A Schur complement for the quantum dimer model on a graph of eight sites and 13 bonds

The bonds ⟨ij⟩ are 1–2, 1–3, 2–3, 2–4, 3–4, 3–5, 3–6, 4–6, 5–6, 5–7, 5–8, 6–8, 7–8. The states are the coverings of all sites by disjoint bonds. Each way of re-pairing two dimers has amplitude −t, and adds v to the energy of the covering that allows it. Enclose the lowest eigenvalue E₀ for
  (a) t = 1; v = 5
  (b) t = 1; v = 2
  (c) t = 1; v = −4
  (d) t = 2; v = 3

Bounds, including intermediate ones, are rounded outwards (lower ones down, upper ones up). Percentages come from the rounded numbers as printed.

(a) No off-diagonal element is positive, so by Perron–Frobenius some ground state is nonnegative and has every symmetry. The amplitudes are ψ₁ on [1–2 3–4 5–6 7–8], ψ₂ on [1–2 3–4 5–7 6–8], ψ₃ on [1–2 3–5 4–6 7–8], ψ₄ on [1–3 2–4 5–6 7–8], ψ₅ on [1–3 2–4 5–7 6–8]. On the amplitudes, H acts as
  (Hψ)₁ = 15ψ₁ − ψ₂ − ψ₃ − ψ₄
  (Hψ)₂ = −ψ₁ + 10ψ₂ − ψ₅
  (Hψ)₃ = −ψ₁ + 5ψ₃
  (Hψ)₄ = −ψ₁ + 10ψ₄ − ψ₅
  (Hψ)₅ = −ψ₂ − ψ₄ + 10ψ₅

Single out ψ₃, which has the lowest diagonal entry. Call its index a, and write Hₐₖ for the coefficient of ψₖ in (Hψ)ₐ. The block Q of the other amplitudes has no positive off-diagonal element. So for any positive vector u, it exceeds the diagonal matrix of the ratios dₖ = (Qu)ₖ/uₖ by a sum of squares. Eliminating those amplitudes then proves H ≥ E, if E is below every dₖ and Σₖ HₐₖHₖₐ/(dₖ − E) ≤ Hₐₐ − E. With u = (1, …, 1) the ratios are 13, 8, 8, 8, and E = 4.87 passes:
  1/(13 − 4.87) ≤ 0.1231 ≤ 5 − 4.87 = 0.13.

With u = (4, 1, 1, 1) the ratios are 29/2, 5, 5, 8, and E = 4.89 passes:
  1/(29/2 − 4.89) ≤ 0.1041 ≤ 5 − 4.89 = 0.11.

For an upper bound, ψ = (3, 1, 29, 1, 0) has Hψ = (14, 7, 142, 7, −2) and ⟨H⟩ = (42 + 7 + 4118 + 7)/(9 + 1 + 841 + 1) = 2087/426 ≤ 4.8991. Second-order perturbation theory, Hₐₐ − Σₖ HₐₖHₖₐ/(Hₖₖ − Hₐₐ), gives 5 − 1/10 = 4.9, provably too high.

Hence 4.89 ≤ E₀ ≤ 4.8991, a gap of 9.0% of the trial energy's depth below the best unsymmetrized configuration (at 5). Numerically (uncertified) E₀ ≈ 4.89668, so the lower bound has 73% of the slack.

(b) Now
  (Hψ)₁ = 6ψ₁ − ψ₂ − ψ₃ − ψ₄
  (Hψ)₂ = −ψ₁ + 4ψ₂ − ψ₅
  (Hψ)₃ = −ψ₁ + 2ψ₃
  (Hψ)₄ = −ψ₁ + 4ψ₄ − ψ₅
  (Hψ)₅ = −ψ₂ − ψ₄ + 4ψ₅

Single out ψ₃. With u = (1, …, 1) the ratios are 4, 2, 2, 2, and E = 1.58 passes:
  1/(4 − 1.58) ≤ 0.4133 ≤ 2 − 1.58 = 0.42.

With u = (4, 3, 3, 3) the ratios are 9/2, 5/3, 5/3, 2, and E = 1.64 passes:
  1/(9/2 − 1.64) ≤ 0.3497 ≤ 2 − 1.64 = 0.36.

For an upper bound, ψ = (9, 6, 26, 6, 5) has Hψ = (16, 10, 43, 10, 8) and ⟨H⟩ = (144 + 60 + 1118 + 60 + 40)/(81 + 36 + 676 + 36 + 25) = 711/427 ≤ 1.6652. Second-order perturbation theory gives 2 − 1/4 = 1.75, provably too high.

Hence 1.64 ≤ E₀ ≤ 1.6652, a gap of 7.5% of the trial energy's depth below the best unsymmetrized configuration (at 2). Numerically E₀ ≈ 1.6647, so the lower bound has 98% of the slack.

(c) Now
  (Hψ)₁ = −12ψ₁ − ψ₂ − ψ₃ − ψ₄
  (Hψ)₂ = −ψ₁ − 8ψ₂ − ψ₅
  (Hψ)₃ = −ψ₁ − 4ψ₃
  (Hψ)₄ = −ψ₁ − 8ψ₄ − ψ₅
  (Hψ)₅ = −ψ₂ − ψ₄ − 8ψ₅

Single out ψ₁. With u = (1, …, 1) the ratios are −9, −4, −9, −10, and E = −12.67 passes:
  1/(−9 + 12.67) + 1/(−4 + 12.67) + 1/(−9 + 12.67) ≤ 0.6603 ≤ −12 + 12.67 = 0.67.

With u = (2, 1, 2, 1) the ratios are −17/2, −4, −17/2, −12, and E = −12.61 passes:
  1/(−17/2 + 12.61) + 1/(−4 + 12.61) + 1/(−17/2 + 12.61) ≤ 0.6028 ≤ −12 + 12.61 = 0.61.

For an upper bound, ψ = (17, 4, 2, 4, 2) has Hψ = (−214, −51, −25, −51, −24) and ⟨H⟩ = (−3638 − 204 − 50 − 204 − 48)/(289 + 16 + 4 + 16 + 4) = −592/47 ≤ −12.5957. Second-order perturbation theory gives −12 − 1/4 − 1/8 − 1/4 = −12.625, provably too low.

Hence −12.61 ≤ E₀ ≤ −12.5957, a gap of 2.4% of the trial energy's depth below the best unsymmetrized configuration (at −12). Numerically E₀ ≈ −12.5969, so the lower bound has 92% of the slack.

(d) Now
  (Hψ)₁ = 9ψ₁ − 2ψ₂ − 2ψ₃ − 2ψ₄
  (Hψ)₂ = −2ψ₁ + 6ψ₂ − 2ψ₅
  (Hψ)₃ = −2ψ₁ + 3ψ₃
  (Hψ)₄ = −2ψ₁ + 6ψ₄ − 2ψ₅
  (Hψ)₅ = −2ψ₂ − 2ψ₄ + 6ψ₅

Single out ψ₃. With u = (1, …, 1) the ratios are 5, 2, 2, 2, and E = 1.76 passes:
  4/(5 − 1.76) ≤ 1.2346 ≤ 3 − 1.76 = 1.24.

For an upper bound, ψ = (8, 7, 14, 7, 7) has Hψ = (16, 12, 26, 12, 14) and ⟨H⟩ = (128 + 84 + 364 + 84 + 98)/(64 + 49 + 196 + 49 + 49) = 758/407 ≤ 1.8625. Second-order perturbation theory gives 3 − 2/3 ≈ 2.333, provably too high.

Hence 1.76 ≤ E₀ ≤ 1.8625, a gap of 9.0% of the trial energy's depth below the best unsymmetrized configuration (at 3). Numerically E₀ ≈ 1.8611, so the lower bound has 99% of the slack.